A random-field ferromagnet on the square lattice, repeating every 25 sites

The infinite square lattice consists of the integer points (x, y), with metric R² = x² + y². Spins σ = ±1 have H = −Σ J σσ′ − Σ η σ, with bonds on the pairs at R² = 1. The couplings have periods (5,0) and (0,5). Counting x from 0 along each row, the rows y = 0 to 4 of a cell are abcde, fghij, klmno, pqrst, uvwxy. Two letters name a bond, which may cross into the next cell. Unless listed, J = 1 and η = 0.

Sample 1: η = 1 on v, x; η = −2 on h, j, t; η = 2 on a, r; η = −3 on w; η = 3 on c, u; η = −4 on f, i; η = 4 on b, d.
Sample 2: η = 1 on b, o, x, y; η = −2 on f, l; η = 2 on g, k, n, w; η = −3 on c, e, i; η = 3 on d; η = −4 on j; η = 4 on q.
Sample 3: η = −1 on x; η = 1 on e, h; η = −2 on j; η = 2 on f, l; η = −3 on k; η = 3 on i; η = −4 on g, p, y.
Sample 4: η = −1 on t; η = 1 on j; η = −2 on m, o; η = 2 on l, r; η = −4 on b, d; η = 4 on a, w.

Bound each sample's ground-state energy per cell, E₀, over all configurations of the infinite lattice.

Per cell, E = −S + 2W, where S is the sum of the strengths |J| and |η|, and W is that sum over the broken (positive) terms. A path of bonds between opposite fields, written [a…b], must break a bond or an end's field. If such paths are weighted so that those through each term add to at most its strength, their total weight is at most W. Those tried here repeat no letter and have at most 6 terms.

Sample 1 has S = 87. Its shortest candidates have 3 terms ([af], [ch], [cw], [di], [rw], [vw], [wx]), and the best weights give W ≥ 6. Breaking af, ch, di, w in every cell (a single letter is a field) would pay for these, but gives [aej] no break. Allowing up to 4, 5, 6 terms (32, 102, 301 candidates) gives 11, 13, 14.
The certificate puts weight 1 on [af], [ch], [cw], [di], [wx], [bgf], [bvw], [dej], [hmr], [tpu], [dxst], [insr], [fklqv], [jotyu]. So E₀ ≥ −87 + 2·14 = −59.
Setting σ = +1 only on a, b, c, d, e, u, v, x, y breaks af, bg, ch, cw, di, ej, pu, qv, sx, ty, vw, wx, r, so W = 14 and E₀ = −59. The shortest paths proved 43% of W.

Sample 2 has S = 86. Its shortest candidates have 3 terms ([bc], [cd], [cw], [de], [di], [ey], [fg], [fk], [gl], [in], [jo], [kl], [lq]), and the best weights give W ≥ 12. Breaking bc, cd, cw, de, di, ey, fg, fk, in, jo, l in every cell would pay for these, but gives [baf] no break. Allowing up to 4, 5 terms (40, 129 candidates) gives 13, 15.
The certificate puts weight 1 on [bc], [cw], [cd], [di], [de], [fg], [in], [jo], [kl], [lq], [eyx], [jfk], [eauy], [fabg], [ihmn]. So E₀ ≥ −86 + 2·15 = −56.
Setting σ = −1 only on e, f, i, j breaks ae, af, de, di, ey, fg, fk, hi, in, jo, c, l, so W = 15 and E₀ = −56. The shortest paths proved 80% of W.

Sample 3 has S = 77. Its shortest candidates have 3 terms ([ej], [ey], [fg], [fj], [fk], [gh], [gl], [ij], [kl]), and the best weights give W ≥ 7. Breaking gh, gl, ij, kl, e, f in every cell would pay for these, but gives [idx] no break. Allowing up to 4, 5 terms (17, 66 candidates) gives 8, 9.
The certificate puts weight 1 on [ey], [fk], [fg], [gl], [gh], [ij], [kl], [idx], [inok]. So E₀ ≥ −77 + 2·9 = −59.
Setting σ = −1 on the whole cell breaks e, f, h, i, l, so W = 9 and E₀ = −59. The shortest paths proved 78% of W.

Sample 4 has S = 76. Its shortest candidates have 3 terms ([ab], [jo], [lm], [mr]), and the best weights give W ≥ 4. Breaking ab, jo, lm, mr in every cell would pay for these, but gives [aed] no break. Allowing up to 4, 5, 6 terms (16, 57, 163 candidates) gives 10, 12, 13.
The certificate puts weight 1 on [ab], [aed], [bvw], [bcw], [dij], [dxw], [lko], [mrw], [rst], [afgb], [mlqr], [auyto], [dchgl]. So E₀ ≥ −76 + 2·13 = −50.
Setting σ = +1 on the whole cell breaks b, d, m, o, t, so W = 13 and E₀ = −50. The shortest paths proved 31% of W. A ground state can break terms with spare strength only at zero density, and here these are ej, ey, fj, fk, hi, hm, in, jo, kp, mn, no, ns, pq, pt, pu, qv, sx, uv, xy.

All this took 0.2 s, with the cell's paths already listed.